Delsarte–Yudin bounds for 117 particles on the sphere S³ with the Coulomb repulsion 1/r

N = 117 classical particles lie on the unit sphere in ℝ⁴, and r is the chord between two. The energy E sums 1/r over all 6786 pairs, and E₀ is its minimum.

Bounds are rounded outwards (lower ones down, upper ones up). Gaps come from the printed bounds.

With t = x·y = 1 − r²/2, a pair has f(t) = 1/(2 − 2t)^(1/2). The zonal polynomials of S³ are P₁ = t, P₂ = (4t² − 1)/3, P₃ = 2t³ − t, P₄ = (16t⁴ − 12t² + 1)/5, P₅ = (16t⁵ − 16t³ + 3t)/3, P₆ = (64t⁶ − 80t⁴ + 24t² − 1)/7, P₇ = 16t⁷ − 24t⁵ + 10t³ − t, … By the addition theorem, each structure factor S_k = 1 + (2/117) Σ_pairs P_k(t) is a sum of squares. For h = Σ c_k P_k,
E = 6844.5 c₀ − 58.5 h(1) + Σ_pairs (f − h) + 58.5 Σ_(k≥1) c_k S_k,
so E₀ ≥ 6844.5 c₀ − 58.5 h(1) if h ≤ f and c₁, c₂, … ≥ 0.

Where should h touch f? The uniform moments are ⟨t^j⟩ = 0, 1/4, 0, 1/8, 0, 5/64, 0, 7/128, 0, … If S₁ to S_m vanished, a particle's 116 partners would have Σ t^j = 117⟨t^j⟩ − 1 = −1, 113/4, −1, 109/8, −1, 521/64, −1, 691/128, −1, … up to j = m. Rule m, the Gauss or Radau quadrature for these sums, puts w partners at each root t of a polynomial. As f's derivatives are nonnegative, its Hermite interpolant there is an h ≤ f. Each has c_k ≥ 0, and proves E₀ ≥ 58.5 Σ w f. The last column is the rule's own 1 + Σ w P_(m+1)(t), which no real configuration can make negative. The table skips some m, and its entries are calculated from the unrounded t and w.
m | polynomial | t (w) | f(t) | lower bound | S_(m+1)
1 | 116t + 1 | −0.009 (116) | 0.7041 | 4777 | −38
2 | (t + 1)(460t − 109) | −1 (23.03), 0.237 (92.97) | 0.5000, 0.8095 | 5076 | −42
3 | 448t² + 12t − 109 | −0.507 (57.44), 0.480 (58.56) | 0.5760, 0.9806 | 5295 | −22
4 | (t + 1)(654t² − 194t − 109) | −1 (8.15), −0.286 (64.1), 0.583 (43.74) | 0.5000, 0.6235, 1.095 | 5377 | −23
6 | (t + 1)(1552t³ − 462t² − 582t + 77) | −1 (3.76), −0.549 (37.67), 0.125 (50.92), 0.722 (23.66) | 0.5000, 0.5681, 0.7560, 1.341 | 5469.3 | −15
7 | 1392t⁴ + 160t³ − 984t² − 60t + 77 | −0.815 (15.42), −0.331 (40.7), 0.269 (41.75), 0.762 (18.12) | 0.5248, 0.6129, 0.8271, 1.449 | 5489.5 | −9.3
9 | 992t⁵ + 240t⁴ − 896t³ − 144t² + 150t + 9 | −0.874 (8.88), −0.531 (26.95), −0.058 (37), 0.423 (30), 0.798 (13.18) | 0.5165, 0.5716, 0.6875, 0.9308, 1.573 | 5503.43 | −4.5
10 | (t + 1)(9024t⁵ − 400t⁴ − 7520t³ + 240t² + 1128t − 15) | −1 (1.08), −0.794 (13.22), −0.433 (28.06), 0.013 (34.16), 0.454 (27.09), 0.803 (12.4) | 0.5000, 0.5280, 0.5908, 0.7118, 0.9569, 1.594 | 5504.86 | −1.2
11 | 1664t⁶ + 1344t⁵ − 1520t⁴ − 1120t³ + 288t² + 168t − 5 | −0.948 (2.77), −0.749 (13.85), −0.402 (27.39), 0.029 (33.15), 0.459 (26.54), 0.804 (12.3) | 0.5066, 0.5347, 0.5972, 0.7174, 0.9613, 1.597 | 5505.017 | 8.0
At m = 12, the rule has a root outside (−1, 1). Rule 11 has S₁₃ = 6.1, S₁₄ = −6.4, S₁₅ = −0.44, S₁₆ = 1.7, S₁₇ = 0.28.

For an explicit h of degree 6, round the nodes to −1, −0.5, −0.5, 0.1, 0.1, 0.7, 0.7 (doubled where h is tangent). Calculated unrounded and shown to 5 decimals, f's divided differences are
order 0: 0.5, 0.57735, 0.57735, 0.74536, 0.74536, 1.29099, 1.29099
order 1: 0.1547, 0.19245, 0.28001, 0.41409, 0.9094, 2.15166
order 2: 0.0755, 0.14593, 0.22346, 0.82552, 2.07043
order 3: 0.06403, 0.12922, 0.50171, 2.07486
order 4: 0.05926, 0.31041, 1.31095
order 5: 0.14774, 0.83378
order 6: 0.40356
h = 0.5 + 0.1547(t + 1) + 0.0755(t + 1)(t + 0.5) + 0.06403(t + 1)(t + 0.5)² + 0.05926(t + 1)(t + 0.5)²(t − 0.1) + 0.14774(t + 1)(t + 0.5)²(t − 0.1)² + 0.40356(t + 1)(t + 0.5)²(t − 0.1)²(t − 0.7)
= 0.70664 + 0.36146t + 0.24795t² + 0.06881t³ + 0.16377t⁴ + 0.59165t⁵ + 0.40356t⁶
= 0.82063 + 0.58075 P₁ + 0.44833 P₂ + 0.33023 P₃ + 0.20882 P₄ + 0.11093 P₅ + 0.04414 P₆.
Here f − h = (t + 1)(t + 0.5)²(t − 0.1)²(t − 0.7)² f⁽⁷⁾(ξ)/5040 ≥ 0, h(1) = 2.54383 and E₀ ≥ 5467.

Rule 11 violates S₁₄ ≥ 0. Linear programs go further, with h ≤ f proved in interval arithmetic.
degree | k > 11 held at S_k ≈ 0 | nearest shells t (w) with w ≥ 0.01, uncertified | lower bound | next S_k ≤ −0.002 (k ≤ 32) | seconds
14 | 14 | 0.047 (30.68), 0.462 (26.1), 0.804 (12.25) | 5505.071 | S₁₅ = −3.7 | 0.06
15 | 13, 14, 15 | 0.109 (20.38), 0.468 (25.1), 0.805 (12.18) | 5505.146 | S₁₆ = −2.6 | 0.06
16 | 14, 15, 16 | 0.217 (12.73), 0.481 (22.75), 0.806 (12.02) | 5505.300 | S₁₇ = −1.9 | 0.05
17 | 13, 14, 15, 16, 17 | 0.284 (12.1), 0.493 (20.28), 0.806 (11.93) | 5505.384 | S₁₈ = −0.83 | 0.06
32 | 13, 14, 15, 16, 17, 18, 21, 22, 25, 26, 27, 28 | 0.306 (12.28), 0.497 (19.24), 0.806 (11.9) | 5505.407 | – | 0.1

The best of 1000 numerical descents has, numerically, 45 kinds of site, with t from −1 to 0.845. Its verified energy gives 5505.407 ≤ E₀ ≤ 5506.005. Random positions average 5760.1, so the correlation energy (the amount that the upper bound saves) is 254.1. Relative to the correlation energy, the gap is 287% at degree 1, 169% at 2, 83% at 3, 51% at 4, 14% at 6, 6.5% at 7, 1.0% at 9, 0.45% at 10, 0.39% at 11, 0.37% at 14, 0.34% at 15, 0.28% at 16, 0.24% at 17 and 0.24% at 32.

Of the remaining gap of 0.598, Σ (f − h) supplies 34.6% (all shares are uncertified, and from unrounded values). Here the trial's pairs are assigned to the relaxed optimum's nearest shell in t, for the first 7 of 12:
r | partners, relaxed | partners, trial | share of gap
0.622 | 11.9 | 11.86 | 30.3%
1.003 | 19.2 | 19.42 | 3.9%
1.178 | 12.3 | 12 | 0.3%
1.416 | 27.9 | 27.66 | 0.1%
1.500 | 1.38 | 1.59 | under 0.1%
1.619 | 11.6 | 11.85 | under 0.1%
1.734 | 18.4 | 18.46 | under 0.1%
The S_k supply 65.4%, with 16.4% from those that the next table leaves out. Forbidding P_k at degree 32 adds the last column to the relative gap. A 0 means zero within the solvers' tolerance.
k | c_k | relaxed S_k | trial S_k | share of gap | loss
1 | 0.619 | 0 | 7.7×10⁻⁷ | under 0.1% | 648%
2 | 0.527 | 0 | 0.00011 | 0.5% | 247%
8 | 0.0560 | 0 | 0.022 | 11.9% | 5.7%
9 | 0.0237 | 0 | 0.074 | 17.3% | 2.2%
10 | 0.00634 | 0 | 0.21 | 13.1% | 0.31%
11 | 0 | 0.87 | 0.55 | 0% | 0
12 | 0 | 8.3 | 8.0 | 0% | 0
13 | 0.00218 | 0 | 0.14 | 3.1% | 0.018%
14 | 0.00382 | 0 | 0.083 | 3.1% | 0.11%

No slack term can exceed the gap, so a ground state has every r ≥ 0.3 (by interval bounds on the last f − h; the trial's least is 0.557) and S₁ ≤ 0.598/(58.5c₁) ≤ 0.017, or |Σx| ≤ 1.5.